A one-dimensional mixture of two Bose gases and two Fermi gases with contact repulsion

Spinless particles fill an infinite line, with ħ = 1, total density 1 and pair potentials λc δ(x − x′). We bound the ground-state energy per particle, E, at λ = 0.02, 0.1, 1 and 2.

Species | Density | Mass | c with A | c with B | c with C | c with D
A (boson) | 0.1 | 1 | 2 | 1 | 0 | 0
B (boson) | 0.1 | 1 | 1 | 8 | 1 | 2
C (fermion) | 0.5 | 0.5 | 0 | 1 | – | 2
D (fermion) | 0.3 | 2 | 0 | 2 | 2 | –

Bounds on E and e(γ) are rounded outwards (lower ones down, upper ones up). Gaps come from the printed numbers.

A Lieb–Liniger gas of density n, inverse mass μ and coupling g has the energy density μn³e(γ)/2, with γ = g/(μn). Here e rises from γ at weak coupling to π²/3, and is enclosed from its integral equation, at the unrounded γ. The lowest state of any symmetry is bosonic, so this is a lower bound for any set of species that share μ and g. Split H into such pieces, where the μ's of those that hold a species add to at most its 1/mass, and the g's of those that hold a pair to at most its λc. The pieces' energies add to a lower bound. Like fermions never meet, so their coupling counts as ∞.

λ | Piece | n | μ | g | γ | e(γ) ≥ | Energy
0.02 | BCD | 0.9 | 0.0063 | 0.02 | 3.53 | 1.4816 | 0.00340
0.02 | AB | 0.2 | 0.29 | 0.02 | 0.345 | 0.26653 | 0.00031
0.02 | BD | 0.4 | 0.0063 | 0.02 | 7.94 | 2.1402 | 0.00043
0.02 | CD | 0.8 | 0.0047 | 0.02 | 5.32 | 1.8198 | 0.00219
0.02 | A | 0.1 | 0.71 | 0.02 | 0.282 | 0.22335 | 0.00008
0.02 | B | 0.1 | 0.6974 | 0.1 | 1.43 | 0.83501 | 0.00029
0.02 | C | 0.5 | 1.989 | ∞ | ∞ | 3.2898 | 0.40896
0.02 | D | 0.3 | 0.4827 | ∞ | ∞ | 3.2898 | 0.02144
So E ≥ 0.4371.
0.1 | BCD | 0.9 | 0.032 | 0.1 | 3.47 | 1.46886 | 0.017133
0.1 | AB | 0.2 | 0.37 | 0.1 | 1.35 | 0.800095 | 0.001184
0.1 | BD | 0.4 | 0.031 | 0.1 | 8.06 | 2.15245 | 0.002135
0.1 | CD | 0.8 | 0.024 | 0.1 | 5.21 | 1.80256 | 0.011075
0.1 | A | 0.1 | 0.63 | 0.1 | 1.59 | 0.897336 | 0.000283
0.1 | B | 0.1 | 0.567 | 0.5 | 8.82 | 2.21967 | 0.000629
0.1 | C | 0.5 | 1.944 | ∞ | ∞ | 3.28986 | 0.399718
0.1 | D | 0.3 | 0.413 | ∞ | ∞ | 3.28986 | 0.018343
So E ≥ 0.4505.
1 | BCD | 0.9 | 0.26 | 1 | 4.27 | 1.63895 | 0.155323
1 | AB | 0.2 | 0.7 | 1 | 7.14 | 2.05832 | 0.005763
1 | BD | 0.4 | 0.04 | 1 | 62.5 | 3.08924 | 0.003954
1 | CD | 0.8 | 0.199 | 1 | 6.28 | 1.95572 | 0.099632
1 | A | 0.1 | 0.3 | 1 | 33.3 | 2.92934 | 0.000439
1 | C | 0.5 | 1.541 | ∞ | ∞ | 3.28986 | 0.316855
1 | D | 0.3 | 0.001 | ∞ | ∞ | 3.28986 | 0.000044
So E ≥ 0.582. Unused coupling: BB 5.
2 | BCD | 0.9 | 0.3 | 2 | 7.41 | 2.0868 | 0.2282
2 | AB | 0.2 | 0.7 | 2 | 14.3 | 2.5433 | 0.0071
2 | CD | 0.8 | 0.2 | 2 | 12.5 | 2.4610 | 0.1260
2 | A | 0.1 | 0.3 | 2 | 66.7 | 3.1012 | 0.0005
2 | C | 0.5 | 1.5 | ∞ | ∞ | 3.2898 | 0.3084
So E ≥ 0.67. Unused coupling: BB 12, BD 2.

From above, a group of species shares one Lieb–Liniger wavefunction, with μ averaged over its particles and g over its pairs. Groups that overlap are independent, and add the mean field λc n n′ for each two of their species.

λ | Group | n | μ | g | γ | e(γ) ≤ | Energy
0.02 | A | 0.1 | 1 | 0.04 | 0.400 | 0.3030 | 0.00015
0.02 | B | 0.1 | 1 | 0.16 | 1.60 | 0.9024 | 0.00045
0.02 | C | 0.5 | 2 | ∞ | ∞ | 3.290 | 0.41125
0.02 | D | 0.3 | 0.5 | ∞ | ∞ | 3.290 | 0.02221
Mean field adds 0.00840, so E ≤ 0.4425.
0.1 | A | 0.1 | 1 | 0.2 | 2.00 | 1.051 | 0.00053
0.1 | B | 0.1 | 1 | 0.8 | 8.00 | 2.147 | 0.00107
0.1 | C | 0.5 | 2 | ∞ | ∞ | 3.290 | 0.41125
0.1 | D | 0.3 | 0.5 | ∞ | ∞ | 3.290 | 0.02221
Mean field adds 0.04200, so E ≤ 0.4771.
1 | A | 0.1 | 1 | 2 | 20.0 | 2.725 | 0.0014
1 | BD | 0.4 | 0.625 | ∞ | ∞ | 3.290 | 0.0658
1 | C | 0.5 | 2 | ∞ | ∞ | 3.290 | 0.4113
Mean field adds 0.3600, so E ≤ 0.839.
2 | A | 0.1 | 1 | 4 | 40.0 | 2.985 | 0.001
2 | BD | 0.4 | 0.625 | ∞ | ∞ | 3.290 | 0.066
2 | C | 0.5 | 2 | ∞ | ∞ | 3.290 | 0.411
Mean field adds 0.720, so E ≤ 1.20.

Method | λ = 0.02 | λ = 0.1 | λ = 1 | λ = 2
E ≥, pieces of one species (0.03 s per λ) | 0.4340 | 0.4350 | 0.436 | 0.43
E ≥, pieces of up to two species (0.07 s) | 0.4365 | 0.4479 | 0.553 | 0.62
E ≥, pieces of up to three species (0.09 s) | 0.4371 | 0.4505 | 0.582 | 0.67
E ≥, pieces of up to four species (0.1 s) | 0.4371 | 0.4505 | 0.582 | 0.67
E ≤, all independent | 0.4425 | 0.4771 | 0.857 | 1.28
E ≤, one group | 2.2207 | 2.2207 | 2.221 | 2.23
E ≤, all apart | 1.2005 | 1.3418 | 1.704 | 1.82
E ≤, best grouping | 0.4425 | 0.4771 | 0.839 | 1.20
best gap/upper bound | 1.2% | 5.6% | 31% | 44%